Temple's bound with a proved gap for a 12-site piece of the triangular lattice in the Hubbard model

The sites, with one orbital each, lie on a triangular grid:

 1   2   3   4   5
   6       7   8   9
        10  11  12

The 20 nearest-neighbour bonds are 1–2–3–4–5, 7–8–9, 10–11–12, 1–6, 2–6, 3–7, 4–7, 4–8, 5–8, 5–9, 7–10, 7–11, 8–11, 8–12 and 9–12. The Hamiltonian is H = −t Σ hᵢⱼ + U Σ nᵢ↑nᵢ↓, where hᵢⱼ = Σσ (c†ᵢσ cⱼσ + h.c.) hops along a bond. Here t = 1 and U = 8, so energies are in units of t.

With four electrons and total spin 0, this finite lattice model has 1,716 multiplets, with energies E₀ ≤ E₁ ≤ …. We bound E₀ from both sides, using only products of the Hamiltonian with vectors.

Bounds are rounded outwards: lower ones (including Temple's ρ) down, and upper ones (the mean energies) up. Differences and percentages come from the printed numbers.

Temple's inequality says that a state with mean energy m and variance σ² gives E₀ ≥ m − σ²/(ρ − m), provided that m < ρ ≤ E₁. It follows from ⟨(H − E₀)(H − ρ)⟩ ≥ 0. A Ritz value for E₁ is an upper bound, so it can't serve as ρ. But the repulsion is positive, so no level Eⱼ falls as U grows, and at U = 0 all are known. The one-electron levels are −3.9367, −2.2393, −1.6773, −1.3819, −0.1186, 0.3924, 1 (twice), 1.2313, 1.6157, 2 and 2.1143. Listing their occupations from the lowest up, the free singlets begin:

level | occupations | energy
E₀ | 22 | −12.3520
E₁ | 211 | −11.7900
E₂ | 2101 | −11.4946
E₃ | 202 | −11.2280
E₄ | 2011 | −10.9326
E₅ | 2002 | −10.6372

The free E₁ gives ρ = −11.790, but at U = 8 the best trial state has m = −10.8755235, which is above it. So start from E₅ ≥ −10.638 and raise U in steps, with the start and the steps planned from the numerical low spectrum up to the final U. Eⱼ ≥ x means that at most j levels lie below x, so finding i of them in a window under x leaves at most j − i below the window, there and at all larger U. Residuals verify each value to 10⁻⁴ (0.05 s in all, without the planning).

U | known | eigenvalues found below that | conclusion
0.7 | E₅ ≥ −10.638 | −10.6490 | E₄ ≥ −10.650
1.45 | E₄ ≥ −10.650 | −10.6662 | E₃ ≥ −10.667
3.1 | E₃ ≥ −10.667 | −10.6725 | E₂ ≥ −10.673
6.4 | E₂ ≥ −10.673 | −10.6802 | E₁ ≥ −10.681

So ρ = −10.681 is valid at U = 8, whereas such a chain from E₃ or E₄ is estimated to end near −11.24 or −10.98. The trial states are Lanczos vectors grown from the free ground singlet, which has Σ⟨nᵢ↑nᵢ↓⟩ = 2×0.045 + 0.108 + 0.030 + 0.020 + 0.008 + 0.034 + 0.072 + 0.012 + 0.001 + 0.017 + 0.013 = 0.405, and so m ≈ −12.3520 + 8×0.405. The tridiagonal matrix begins with −9.11, 2.78, 11.29, 1.63, 1.01 on its diagonal and 4.45, 5.24, 8.62, 6.52 beside it. Lehmann's bound is Temple's for the vector of the same Krylov space that makes it highest. Widths are shares of the 1.76 that m gains in all.

Lanczos steps | m ≥ E₀ | σ² | ρ − m | Temple | width | Lehmann | width
0 | −9.112 | 19.8 | −1.569 | no bound | – | no bound | –
1 | −10.590 | 2.73 | −0.091 | no bound | – | no bound | –
2 | −10.7249 | 0.486 | 0.0439 | −21.8 | 629% | −20.6 | 561%
3 | −10.7799 | 0.263 | 0.0989 | −13.44 | 151% | −12.54 | 100%
4 | −10.8169 | 0.117 | 0.1359 | −11.68 | 49% | −11.34 | 30%
6 | −10.851 | 0.0890 | 0.170 | −11.38 | 30% | −11.04 | 11%
8 | −10.863 | 0.0287 | 0.182 | −11.03 | 9.5% | −10.923 | 3.4%
10 | −10.8695 | 0.0141 | 0.1885 | −10.945 | 4.3% | −10.892 | 1.3%
12 | −10.87204 | 0.00687 | 0.19104 | −10.909 | 2.1% | −10.8819 | 0.56%
15 | −10.8741 | 0.00429 | 0.1931 | −10.897 | 1.3% | −10.8776 | 0.20%
20 | −10.87547 | 0.000234 | 0.19447 | −10.8767 | 0.070% | −10.87593 | 0.026%
25 | −10.8755235 | 0.0000046 | 0.1945235 | −10.875548 | 0.0014% | −10.875536 | 0.00071%

Taking E₀ ≈ −10.8755235, after eight steps the upper bound is off by 0.013 and Temple's by 0.15. The inequality allows the admixed states to sit at ρ, 0.195 above E₀, while their typical excitation energy σ²/(m − E₀) is 0.0287/0.013 ≈ 2.2. The numerical E₁ ≈ −10.559 in place of ρ would narrow Temple's last bracket by a factor of 1.63. Temple's last bound is −10.875548, and Lehmann's best gives −10.875536 ≤ E₀ ≤ −10.8755235. This singlet is nondegenerate, with the next at least 0.1945235 higher.